Euler–Rayleigh sums for a confined well in two dimensions

(a) A particle in two dimensions is kept in r < 1, with ∂ψ/∂n = −2ψ at r = 1. It has H = p² − λv, with ħ = 1 and v = r². Enclose the coupling λ₁ above which it has a negative level with angular momentum ℓ = 1. Also bound the next such coupling λ₂ with the same symmetry.
(b) As in (a), with ℓ = 2.
(c) As in (a), with ℓ = 3.

Bounds are rounded outwards (lower ones down, upper ones up). Gaps and percentages come from the rounded numbers as printed.

(a) Writing ψ = re^(iθ)f(r) makes f a radial function in 4 dimensions, with ∇²f = f″ + 3f′/r and weight r³. The wall sets f′(1) = −3f(1). The regular solution of −∇²f = λvf is Σ(−λ)ᵏfₖ, with f₀ = 1, and each rⁿ in vfₖ puts rⁿ⁺²/((n + 2)(n + 4)) into fₖ₊₁. With cₖ = fₖ(1) + fₖ′(1)/3, Σ(−λ)ᵏcₖ is entire of order ½ and equals Π(1 − λ/λⱼ). Newton's identities give sₖ = Σλⱼ⁻ᵏ, and sₖ^(−1/k) < λ₁ < sₖ₋₁/sₖ.

Order 1:
  f₁ = r⁴/24
  c₁ = 7/72
  s₁ = c₁ = 7/72
so λ₁ ≥ 10.28.

Order 2:
  f₂ = r⁸/1920
  c₂ = 11/5760
  s₂ = c₁s₁ − 2c₂ = 49/5184 − 11/2880 = 73/12960
so λ₁ ≥ 13.32 and λ₁ ≤ 17.27.

Order 3:
  f₃ = r¹²/322560
  c₃ = 1/64512
  s₃ = c₁s₂ − c₂s₁ + 3c₃ = 511/933120 − 77/414720 + 1/21504 = 667/1632960
so λ₁ ≥ 13.477 and λ₁ ≤ 13.791.

Order 4:
  f₄ = r¹⁶/92897280
  c₄ = 19/278691840
  s₄ = c₁s₃ − c₂s₂ + c₃s₁ − 4c₄ = 667/16796160 − 803/74649600 + 1/663552 − 19/69672960 = 17747/587865600
so λ₁ ≥ 13.4908 and λ₁ ≤ 13.5302.

So 13.4908 ≤ λ₁ ≤ 13.5302, a gap of 0.29% of λ₁ itself. Numerically (uncertified) λ₁ ≈ 13.49236. On the same scale the lower bounds 10.2800, 13.3200, 13.4770 and 13.4908 miss it by 24%, 1.3%, 0.11% and 0.012%, and the upper bounds 17.2700, 13.7910 and 13.5302 by 28%, 2.2% and 0.28%.

Removing the first term from s₂, which works best, gives λ₂ ≥ (73/12960 − 1/13.5302²)^(−1/2) ≥ 76.6, against about 92.8 (uncertified).

(b) Writing ψ = r²e^(2iθ)f(r) makes f a radial function in 6 dimensions, with ∇²f = f″ + 5f′/r and weight r⁵. The wall sets f′(1) = −4f(1). The regular solution of −∇²f = λvf is Σ(−λ)ᵏfₖ, with f₀ = 1, and each rⁿ in vfₖ puts rⁿ⁺²/((n + 2)(n + 6)) into fₖ₊₁. With cₖ = fₖ(1) + fₖ′(1)/4, Σ(−λ)ᵏcₖ is entire of order ½ and equals Π(1 − λ/λⱼ).

Order 1:
  f₁ = r⁴/32
  c₁ = 1/16
  s₁ = c₁ = 1/16
so λ₁ ≥ 16.

Order 2:
  f₂ = r⁸/3072
  c₂ = 1/1024
  s₂ = c₁s₁ − 2c₂ = 1/256 − 1/512 = 1/512
so λ₁ ≥ 22.62 and λ₁ ≤ 32.

Order 3:
  f₃ = r¹²/589824
  c₃ = 1/147456
  s₃ = c₁s₂ − c₂s₁ + 3c₃ = 1/8192 − 1/16384 + 1/49152 = 1/12288
so λ₁ ≥ 23.075 and λ₁ ≤ 24.

Order 4:
  f₄ = r¹⁶/188743680
  c₄ = 1/37748736
  s₄ = c₁s₃ − c₂s₂ + c₃s₁ − 4c₄ = 1/196608 − 1/524288 + 1/2359296 − 1/9437184 = 11/3145728
so λ₁ ≥ 23.125 and λ₁ ≤ 23.2728.

So 23.1250 ≤ λ₁ ≤ 23.2728, a gap of 0.64% of λ₁ itself. Numerically (uncertified) λ₁ ≈ 23.13274. On the same scale the lower bounds 16.0000, 22.6200, 23.0750 and 23.1250 miss it by 31%, 2.2%, 0.25% and 0.033%, and the upper bounds 32.0000, 24.0000 and 23.2728 by 38%, 3.7% and 0.61%.

Removing the first term from s₂, which works best, gives λ₂ ≥ (1/512 − 1/23.2728²)^(−1/2) ≥ 96.7, against about 121.9 (uncertified).

(c) Writing ψ = r³e^(3iθ)f(r) makes f a radial function in 8 dimensions, with ∇²f = f″ + 7f′/r and weight r⁷. The wall sets f′(1) = −5f(1). The regular solution of −∇²f = λvf is Σ(−λ)ᵏfₖ, with f₀ = 1, and each rⁿ in vfₖ puts rⁿ⁺²/((n + 2)(n + 8)) into fₖ₊₁. With cₖ = fₖ(1) + fₖ′(1)/5, Σ(−λ)ᵏcₖ is entire of order ½ and equals Π(1 − λ/λⱼ).

Order 1:
  f₁ = r⁴/40
  c₁ = 9/200
  s₁ = c₁ = 9/200
so λ₁ ≥ 22.2.

Order 2:
  f₂ = r⁸/4480
  c₂ = 13/22400
  s₂ = c₁s₁ − 2c₂ = 81/40000 − 13/11200 = 121/140000
so λ₁ ≥ 34 and λ₁ ≤ 52.1.

Order 3:
  f₃ = r¹²/967680
  c₃ = 17/4838400
  s₃ = c₁s₂ − c₂s₁ + 3c₃ = 1089/28000000 − 117/4480000 + 17/1612800 = 1469/63000000
so λ₁ ≥ 35 and λ₁ ≤ 37.07.

So 35.00 ≤ λ₁ ≤ 37.07, a gap of 5.9% of λ₁ itself. Numerically (uncertified) λ₁ ≈ 35.156. On the same scale the lower bounds 22.20, 34.00 and 35.00 miss it by 37%, 3.3% and 0.44%, and the upper bounds 52.10 and 37.07 by 48% and 5.4%.

Removing the first term from s₂, which works best, gives λ₂ ≥ (121/140000 − 1/37.07²)^(−1/2) ≥ 85.5, against about 153.8 (uncertified).